Replacing an exponential by a rational function for an exponential well in three dimensions

(a) A particle in three dimensions has H = −∇² + V with V = −6e^(−r) (ħ²/2m = 1). E₀ is its lowest energy. Enclose E₀ using only rational arithmetic for the lower bound.
(b) As in (a), with V = −20e^(−r).
(c) As in (a), with V = −150e^(−r).

Bounds are rounded outwards (lower ones down, upper ones up). Gaps and percentages come from the rounded numbers as printed.

(a) The ground state has no node, so work among radial states. Here ∇²ψ = ψ″ + 2ψ′/r, with weight r².

For real W(r), integrating ‖ψ′ + Wψ‖² by parts gives H = A†A + U, with A = d/dr + W and U = V + div W − W², where div W = W′ + 2W/r (it is enough to treat ψ that vanish near r = 0). As A†A ≥ 0, E₀ ≥ inf U, and a number lies under U if the difference can be written with no negative term. Cutting the series of e^r makes the well deeper, so V may be replaced by a rational function under it.

With V ≥ −6/(1 + r) and W = (5r + 1)/(4(r + 1)),
  div W − W² = −(25r² − 55r − 8)/(16r(r + 1))
  r(r + 1)(U + 11/6) = 13r²/48 − 35r/48 + 1/2 = (13/48)(r − 35/26)² + 23/2496 ≥ 0
so E₀ ≥ −11/6 > −1.834.

With V ≥ −6/(1 + r + r²/2) and W = (9r + 5)/(8(r + 1)),
  div W − W² = −(81r³ − 54r² − 231r − 80)/(64r(r + 1)²)
  r(r + 1)²(r² + 2r + 2)(U + 21/16) = 3r⁵/64 + 57r⁴/16 − 3r³/64 − 191r²/32 + 11r/32 + 5/2 = r(r − 1)²(3r²/64 + 117r/32 + 231/32) + (77/16)(r − 5/7)² + 5/112 ≥ 0
so E₀ ≥ −21/16 > −1.313.

Upper bound. With the true V, ψ = e^(−ar) has ⟨H⟩ = a² − 6(2a/(2a + 1))³, least near a = 0.930. For a = 1, E₀ ≤ 1 − 6(2/3)³ = −7/9 < −0.777.

So −1.313 ≤ E₀ ≤ −0.777, a gap of 59% of the kinetic energy (0.913). Numerically (uncertified) E₀ ≈ −0.8229. On the same scale the lower bounds −1.834 and −1.313 miss it by 111% and 54%, and the upper by 5.0%.

(b) With V ≥ −20/(1 + r) and W = (6r + 1)/(2(r + 1)),
  div W − W² = −(36r³ − 12r² − 37r − 4)/(4r(r + 1)²)
  r(r + 1)²(U + 9) = r² − 7r/4 + 1 = (r − 1)² + r/4 ≥ 0
so E₀ ≥ −9.

With V ≥ −20/(1 + r + r²/2) and W = 9r/(r² + 2r + 2),
  div W − W² = −18(4r² − 2r − 3)/(r² + 2r + 2)²
  (r² + 2r + 2)²(U + 89/12) = 89r⁴/12 + 89r³/3 − 158r²/3 + 46r/3 + 11/3 = r(r − 4/5)²(89r/12 + 623/15) + (226/25)(r − 5/8)² + 13r/250 + 13/96 ≥ 0
so E₀ ≥ −89/12 > −7.42.

Upper bound. With the true V, ψ = e^(−ar) has ⟨H⟩ = a² − 20(2a/(2a + 1))³, least near a = 1.77. For a = 5/3, E₀ ≤ 25/9 − 20(10/13)³ < −6.32.

So −7.42 ≤ E₀ ≤ −6.32, a gap of 34% of the kinetic energy (3.21). Numerically (uncertified) E₀ ≈ −6.624. On the same scale the lower bounds −9.00 and −7.42 miss it by 74% and 25%, and the upper by 9.5%.

(c) With V ≥ −150/(1 + r) and W = (10r + 1)/(r + 1),
  div W − W² = −2(50r³ − 15r − 1)/(r(r + 1)²)
  r(r + 1)²(U + 100) = 50r² − 20r + 2 = 50(r − 1/5)² ≥ 0
so E₀ ≥ −100.

With V ≥ −150/(1 + r + r²/2) and W = (64r + 1)/(2(r² + 2r + 2)),
  div W − W² = −(3968r³ − 384r² − 771r − 8)/(4r(r² + 2r + 2)²)
  r(r² + 2r + 2)²(U + 278/3) = 278r⁵/3 + 1112r⁴/3 − 1652r³/3 + 712r²/3 − 439r/12 + 2 = (r − 1/2)²[(117649/288)(r − 48/343)² + 278r³/3 + 14831r²/288] + 10r⁴/3 + r³/2 ≥ 0
so E₀ ≥ −278/3 > −92.7.

Upper bound. With the true V, ψ = e^(−ar) has ⟨H⟩ = a² − 150(2a/(2a + 1))³, least near a = 4.15. For a = 4, E₀ ≤ 16 − 150(8/9)³ = −21712/243 < −89.3.

So −92.7 ≤ E₀ ≤ −89.3, a gap of 20% of the kinetic energy (16.9). Numerically (uncertified) E₀ ≈ −91.63. On the same scale the lower bounds −100.0 and −92.7 miss it by 50% and 6.3%, and the upper by 14%.